Moment hierarchy for the spin-1/2 XY model in a field on the star lattice, J = (1, 1), h = 0.6

Spins 1/2 with Pauli matrices X, Y, Z sit on the infinite star lattice (3.12²). Its 2D cell has six sites (A1 to A6), and A6(0,−1) is A6 shifted by (0,−1) cells. Each cell's nine bonds form two symmetry classes:
class 1, J₁ = 1: A1–A2, A1–A3, A2–A3, A4–A5, A4–A6, A5–A6 (making triangles)
class 2, J₂ = 1: A1–A6(0,−1), A2–A4, A3–A5(−1,0) (making dimers)
H = Σ J (XᵢXⱼ + YᵢYⱼ) − h Σ Zᵢ counts each bond once, with h = 0.6. Bound the ground-state energy per site, e.

Bounds and proved ranges are rounded outwards (lower ends down, upper ends up). Gaps and percentages come from the printed numbers.

Let t₁, t₂ be the means of ⟨XX + YY⟩ over each class and m that of ⟨Z⟩ over the sites. Then e = t₁ + 0.5 t₂ − 0.6 m. Averaged over spin rotations about z, a bond has ⟨XX⟩ = ⟨YY⟩ = t/2. Squares give a first bound. Products are symmetrized, so that anticommuting strings cancel, and a string outside H is bounded by ±1.
Call A1 site 0 and A2, A3, A6(0,−1) sites 1 to 3, with T₁ = X₀X₁+X₀X₂+Y₀Y₁+Y₀Y₂, T₂ = X₀X₃+Y₀Y₃ and T₃ = Z₀. For V = −3.47 − 0.75 T₁ − 0.83 T₂ + T₃,
  0 ≤ V² = 12.0409 + 5.205 T₁ + 5.7602 T₂ − 6.94 T₃ + 0.5625 T₁² + 1.245 T₁T₂ − 1.5 T₁T₃ + 0.6889 T₂² − 1.66 T₂T₃ + T₃².
On average T₁ = 2t₁, T₂ = t₂, T₃ = m, T₁² ≤ 8 + 2t₁, T₁T₂ ≤ 4, T₁T₃ = 0, T₂² ≤ 4, T₂T₃ = 0 and T₃² = 1, so 11.535 t₁ + 5.7602 t₂ − 6.94 m ≥ −25.2765.
Multiplying by 0.08669 gives e ≥ −2.19122 + R, with the remainder R = 0.00004 t₁ + 0.00065 t₂ + 0.00163 m (rounded away from zero). Since t₁ ≥ −2, t₂ ≥ −2 and m ≥ −1, R ≥ −0.00301. So e ≥ −2.1943.

Any state bounds e from above. These repeat a unit along the given cell vectors, perhaps with commuting or disjoint gates on top, so that interval arithmetic can evaluate them on the infinite lattice.
optimized unit | repeated by | e ≤
six unentangled spins | (1,0) (0,1) | −1.09 + 10⁻⁶
six spins with 9 commuting gates exp(−iθSᶻSᶻ), one a bond, in local axes | (1,0) (0,1) | −1.2195
two 12-site clusters | (2,−2) (1,1) | −1.2366
one 12-site cluster joined by three 4-site gates | (1,0) (1,−2) | −1.2956

The matrix ⟨P†Q⟩ over any list of operators is positive semidefinite in every state. A ground state averaged over symmetries keeps its energy, so entries can be equated under translations and 12 point operations, and many vanish or coincide by spin symmetries and time reversal. Optimizing over the remaining entries, or moments, is a semidefinite program, whose dual certificate is verified in interval arithmetic. The list is centred on A1, with 1 included, and reach is the sum of an operator's sites' distances from the centre, in bonds. For example, with A1, A2, A6(0,−1), A3 as sites 0 to 3, the matrix's real part includes
P \ Q | X₀ | X₁ | X₂ | iZ₀Y₂ | iZ₀Y₃
X₀ | 1 | (1/2)t₁ | (1/2)t₂ | (1/2)t₂ | (1/2)t₁
X₁ | (1/2)t₁ | 1 | ⟨X₁X₂⟩ | 0 | 0
X₂ | (1/2)t₂ | ⟨X₁X₂⟩ | 1 | −⟨Z₀Z₂⟩ | 0
iZ₀Y₂ | (1/2)t₂ | 0 | −⟨Z₀Z₂⟩ | 1 | ⟨X₁X₂⟩
iZ₀Y₃ | (1/2)t₁ | 0 | 0 | ⟨X₁X₂⟩ | 1

rung | operators added (how many) | moments | e ≥ | relative gap to −1.2956 | uncertified t₁, t₂, m | seconds
1 | X, Y, Z to reach 1 (12); H's own bond strings to reach 1 (6) | 10 | −1.6070 | 24% | −0.72, −1.44, 0.28 | <0.1
2 | X, Y, Z to reach 5 (102); H's own bond strings to reach 8 (54) | 244 | −1.5709 | 21% | −0.67, −1.56, 0.21 | 0.2
3 | other Pauli strings on bonds to reach 4 (63) | 454 | −1.4223 | 9.8% | −0.58, −1.54, 0.11 | 0.6
4 | products of spins two steps apart to reach 3 (72) | 819 | −1.4037 | 8.3% | −0.57, −1.57, 0.09 | 1
5 | three-spin products to reach 2 (81) | 1335 | −1.3776 | 6.3% | −0.56, −1.49, 0.13 | 3
6 | H's own bond strings to reach 10 (86); other Pauli strings on bonds to reach 8 (189); products of spins two steps apart to reach 5 (144); three-spin products to reach 6 (432) | 6944 | −1.3532 | 4.4% | −0.55, −1.44, 0.14 | 120
Three-spin products live on connected triples.

Starting from rung 5's −1.3776, each group of operators is either dropped or extended by one shell, and the extensions' gains were used to choose rung 6:
operators | e ≥ if dropped | next reach (how many) | moments | e ≥ if extended
X, Y, Z | −1.3922 | 6 (144) | 1666 | −1.3773
H's own bond strings | −1.3828 | 9 (78) | 1554 | −1.3770
other Pauli strings on bonds | −1.3972 | 5 (105) | 1629 | −1.3707
products of spins two steps apart | −1.3837 | 4 (126) | 1697 | −1.3768
three-spin products | −1.4037 | 3 (189) | 1650 | −1.3699
Dropping three-spin products costs most, 0.0261 or 32% of that rung's gap. Of the extensions that were run, that of three-spin products gains most, 0.0077 or 9.4% of that rung's gap.

Rung 6 raises the −2.1943 worked out above to −1.3532, with a separate certificate that isn't printed. So −1.3532 ≤ e ≤ −1.2956, which is 0.2056 to 0.2632 below the unentangled state's −1.09. Diagonalizing 12 sites with periods (1,0) (1,−2) gives an uncertified −1.3538, which the lower bound rules out for the infinite lattice. Minimizing and maximizing a mean under rung 5 and e ≤ −1.2956 bounds it too.
symmetry-averaged mean | rung 6, uncertified | best trial state | proved range
t₁ | −0.545 | −0.490 | −0.647 to −0.365
t₂ | −1.445 | −1.437 | −1.844 to −1.035
m | 0.143 | 0.144 | −0.064 to 0.390
XX on A1–A4 (2 steps) | 0.195 | not run | 0.082 to 0.275
XX on A1–A5 (3 steps) | −0.089 | not run | −0.576 to 0.396
XX on A1–A2(0,−1) (3 steps) | −0.158 | not run | −0.329 to 0.167
XX on A1–A2(−1,0) (4 steps) | 0.082 | not run | not run
XX on A1–A1(0,1) (4 steps) | 0.076 | not run | not run

At other values of h, rung 5 and a state with commuting gates, its repeating unit and angles chosen afresh for each row, give these bounds, beside the rung's uncertified means:
h | e ≥ | e ≤ | relative gap | t₁ | t₂ | m | XX on A1–A4
0 | −1.3498 | −1.1582 | 17% | −0.54 | −1.63 | 0.00 | 0.21
0.2 | −1.3512 | −1.1648 | 16% | −0.54 | −1.62 | 0.02 | 0.21
0.4 | −1.3591 | −1.1849 | 15% | −0.55 | −1.57 | 0.06 | 0.21
0.8 | −1.4111 | −1.2697 | 11% | −0.55 | −1.39 | 0.21 | 0.20
1 | −1.4614 | −1.3370 | 9.3% | −0.53 | −1.27 | 0.30 | 0.20
1.4 | −1.6146 | −1.5305 | 5.5% | −0.46 | −0.98 | 0.47 | 0.18